Partition function of an Ising antiferromagnet on a sawtooth ring of 5 triangles

Spins σ = ±1 on sites a to j have H = −ΣJσσ′ over 15 bonds.
J = −1: ab, ac, ai, aj, bc, cd, ce, de, ef, eg, fg, gh, gi, hi, ij
Bound ln Z at kT = 2.

Bounds are rounded outwards (lower ones down, upper ones up), and the gaps between them come from the printed numbers.

As a trial state, keep only the tree ab, ai, bc, cd, ce, eg, fg, gh, ij. Correlations multiply along it, with t = tanh(1/2) = 0.4621, so the other bonds' J⟨σσ⟩ are: ac via b, −t²; aj via i, −t²; de via c, −t²; ef via g, −t²; gi via ecba, t⁵; hi via gecba, −t⁶. Gibbs–Bogoliubov adds (−4t² + t⁵ − t⁶)/T to 10 ln 2 + 9 ln cosh(1/2), so ln Z ≥ 7.591. Retuning the tree's correlations gives 7.711, with cd moving most, to −0.32.

If a random tree contains each bond with probability ρ, then H is the mean of tree models with couplings J/ρ, and convexity bounds ln Z from above. With the two trees
ab, ai, cd, de, ef, eg, gi, hi, ij
ac, aj, bc, ce, de, ef, fg, gh, ij
equally likely, ln Z ≤ 10 ln 2 + 6 ln cosh(1) + 3 ln cosh(1/2) ≤ 9.895. Over all 810 spanning trees, ρ is the effective resistance: 8/15 on ac, ai, ce, eg, gi; 19/30 on ab, aj, bc, cd, de, ef, fg, gh, hi, ij. That gives 9.761.

Any n sites can hold Σρ ≤ n − 1, and within that limit the best ρ evens out |J|/ρ. The densest part is the whole graph, with Σ|J| = 15 for nine tree bonds. So ln Z ≤ 10 ln 2 + 9 ln cosh(5/6) ≤ 9.751, whatever the signs.

Splitting Z by the relative signs of some spins merges them into one, which feels the sum of their fields. Each line bounds one branch's ln Z with its own best ρ, after any constant ΣJσσ′/T among the merged spins.
a = b: field −2c − i − j; −1/2 + 9 ln 2 + ln cosh(1) + 7 ln cosh(6/7) ≤ 8.480
a = −b: field −i − j; 1/2 + 9 ln 2 + 8 ln cosh(3/4) ≤ 8.805
a = b = j: field −2c − 2i; −1 + 8 ln 2 + 2 ln cosh(1) + 5 ln cosh(9/10) ≤ 7.212
a = b = −j: field −2c; 8 ln 2 + ln cosh(1) + 6 ln cosh(3/4) ≤ 7.529
a = −b = j: field −2i; 8 ln 2 + ln cosh(1) + 6 ln cosh(3/4) ≤ 7.529
a = −b = −j: field 0; 1 + 8 ln 2 + 6 ln cosh(3/4) ≤ 8.095
a = b = j = c: field −d − e − 2i; −2 + 7 ln 2 + ln cosh(1) + 5 ln cosh(9/10) ≤ 5.085
a = b = j = −c: field d + e − 2i; 7 ln 2 + ln cosh(1) + 5 ln cosh(9/10) ≤ 7.085
a = b = −j = c: field −d − e; −1 + 7 ln 2 + 6 ln cosh(3/4) ≤ 5.402
a = b = −j = −c: field d + e; 1 + 7 ln 2 + 6 ln cosh(3/4) ≤ 7.402
a = −b = j = c: field −d − e − 2i; 7 ln 2 + ln cosh(1) + 5 ln cosh(9/10) ≤ 7.085
a = −b = j = −c: field d + e − 2i; 7 ln 2 + ln cosh(1) + 5 ln cosh(9/10) ≤ 7.085
a = −b = −j = c: field −d − e; 1 + 7 ln 2 + 6 ln cosh(3/4) ≤ 7.402
a = −b = −j = −c: field d + e; 1 + 7 ln 2 + 6 ln cosh(3/4) ≤ 7.402
The table sums Z over these branches and those of further splits, giving each its own retuned tree for the lower bound. The spins are picked greedily for the upper bound, in an untimed search. Gaps are relative to ln Z − 10 ln 2, which by enumeration is 1.281.
spins merged | ln Z ≥ | ln Z ≤ | gap | time
ab | 7.831 | 9.349 | 119% | 0.08 s
abj | 7.933 | 9.031 | 86% | 0.1 s
abjc | 7.927 | 9.092 | 91% | 0.3 s
abjcd | 8.029 | 8.774 | 58% | 0.4 s
abjcdg | 8.070 | 8.748 | 53% | 0.6 s
abjcdge | 8.141 | 8.481 | 27% | 1 s

Of five rings of 3 bonds, all are frustrated. Enumeration gives the levels −5 (×242), −1 (×410), 3 (×260), 7 (×100), … and ln Z = 8.212. Bethe's choice ρ = 1 gives 8.733, which the bounds already show to be too high. At other temperatures, without branching, ln Z is bounded as follows.
T | tree ≥ | exact | reweighted ≤
8 | 6.99 | 7.04 | 7.13
4 | 7.16 | 7.32 | 7.70
1 | 9.32 | 10.52 | 16.01
1/2 | 13.60 | 15.49 | 30.71